Temple's bound for an excited level of H₇⁶⁺ as a capped trigonal prism

Nuclei 1–3 (charge 1) are at height z = 1.2, 1.8 from the z axis, at azimuths 0°, 120° and 240°; nuclei 4–6 (charge 1) are at height z = −1.2, 1.8 from the z axis, at azimuths 0°, 120° and 240°; nucleus 7 (charge 1) is at (0,0,4.2). They are held fixed. An electron in ℝ³, at distances r₁, …, r₇ from them, has H = −½Δ − 1/r₁ − … − 1/r₇ in atomic units. We enclose the lowest level E that transforms like sin 3φ (φ is the azimuth) under C₃v, about the centroid, from a trial function's mean ⟨H⟩ and variance σ².

Bounds are rounded outwards (lower ones down, upper ones up), and gaps come from the printed numbers. Each basis's ⟨H⟩ and Eckart's numerator are rounded up, and ρ and Eckart's denominator down.

The point group C₃v makes the sites within {1–3} and {4–6} equivalent. The distances, which the sums use unrounded, are
site | to 1 | to 2 | to 3 | to 4 | to 5 | to 6 | to 7 | others' charge/distance, summed
1 | 0 | 3.12 | 3.12 | 2.4 | 3.93 | 3.93 | 3.50 | 1.85
4 | 2.4 | 3.93 | 3.93 | 0 | 3.12 | 3.12 | 5.69 | 1.74
7 | 3.50 | 3.50 | 3.50 | 5.69 | 5.69 | 5.69 | 0 | 1.38

All trial functions below have E's symmetry. If ρ is at most the next level of that symmetry, then ⟨(H−E)(H−ρ)⟩ ≥ 0, so E ≥ ⟨H⟩ − σ²/(ρ − ⟨H⟩) once ⟨H⟩ < ρ. Birman–Schwinger with N Sturmian shells on each of the 7 sites and a bounded tail certifies these floors under the first three such levels:
N | lowest | second | third | time
2 | −3.13 | −3.09 | −2.73 | 60 ms
4 | −1.53 | −1.38 | −1.22 | 50 ms
6 | −1.25 | −0.978 | −0.866 | 60 ms
8 | −1.23 | −0.928 | −0.820 | 0.1 s
12 | −1.23 | −0.920 | −0.813 | 0.8 s
15 | −1.221 | −0.9191 | −0.8118 | 4.9 s
So take ρ = −0.92.

Now give each site Gaussians with exponents 0.015×2.5ʲ, j = 0–16 for p, 0–7 for d and 2–5 for f, and keep their combinations of that symmetry; the interval integrals take 17 s. Temple uses the Ritz vector, and Lehmann's bound is Temple's maximized over the basis, which grows in j or in angular momentum, whichever gives the smaller σ². The split is the percentage of σ² within 0.1 of a site, from 0.1 to 1, and beyond 1 (uncertified).
basis | size | ⟨H⟩ | σ² ≤ | split | Temple | Lehmann | its gap/(−E)
p, j≤4 | 10 | −1.2092 | 0.0181 | 1/44/55 | −1.272 | −1.257 | 3.9%
pd, j≤4 | 30 | −1.2186 | 0.00915 | 2/77/21 | −1.250 | −1.246 | 2.2%
pd, j≤6 | 42 | −1.21961 | 0.00155 | 8/44/48 | −1.2248 | −1.2245 | 0.40%
pdf, j≤6 | 70 | −1.21991 | 0.000762 | 16/78/6 | −1.2225 | −1.2224 | 0.20%
pdf, j≤8 | 78 | −1.219921 | 8.77×10⁻⁵ | 43/20/37 | −1.22022 | −1.22021 | 0.024%
pdf, j≤11 | 84 | −1.219921 | 4.00×10⁻⁵ | 4/14/82 | −1.22006 | −1.22004 | 0.0098%
pdf, j≤16 | 94 | −1.219921 | 3.93×10⁻⁵ | 2/14/84 | −1.22006 | −1.22003 | 0.0089%
In the last row Temple's bound is 3.93×10⁻⁵/0.300 ≈ 0.00013 under ⟨H⟩, and beats the Sturmian floor −1.221.

Raising the top exponent from 3.7 to 23 divides σ² by 8.7 and lifts Temple's bound by 0.0023, while the unrounded ⟨H⟩ moves by 1×10⁻⁵.

Leaving out some of the 94 functions moves the two unrounded bounds as follows:
left out | ⟨H⟩ rises by | Lehmann falls by
j>8 | 1.1×10⁻⁷ | 0.00017
exponents up to 0.0375 | 1.7×10⁻⁵ | 5.7×10⁻⁵
d | 0.0032 | 0.0048
f | 0.00029 | 0.0021
those on {1–3} | 0.015 | 0.021
those on {4–6} | 0.0060 | 0.0072
those on {7} | 3.5×10⁻⁶ | 1.7×10⁻⁵

The second level's floor from N = 4, −1.38, is under E itself and can't serve as ρ. With ρ = −0.978 from N = 6, Temple's last gap would be 0.00016 in place of 0.00013. Lehmann's method with two levels under ρ = −0.812 gives E ≥ −1.22000. Its floor for the second level of this symmetry is no better than the Sturmian one, which, with the second Ritz value, puts that level in [−0.91910, −0.91876], which is [0.30082, 0.30124] above E. By Eckart's inequality, at most (⟨H⟩ − E)/(ρ − E) ≤ 7.9×10⁻⁵/0.300 ≤ 0.00027 of the last Ritz vector's squared norm lies outside the true state. Altogether −1.22 ≤ E ≤ −1.219921.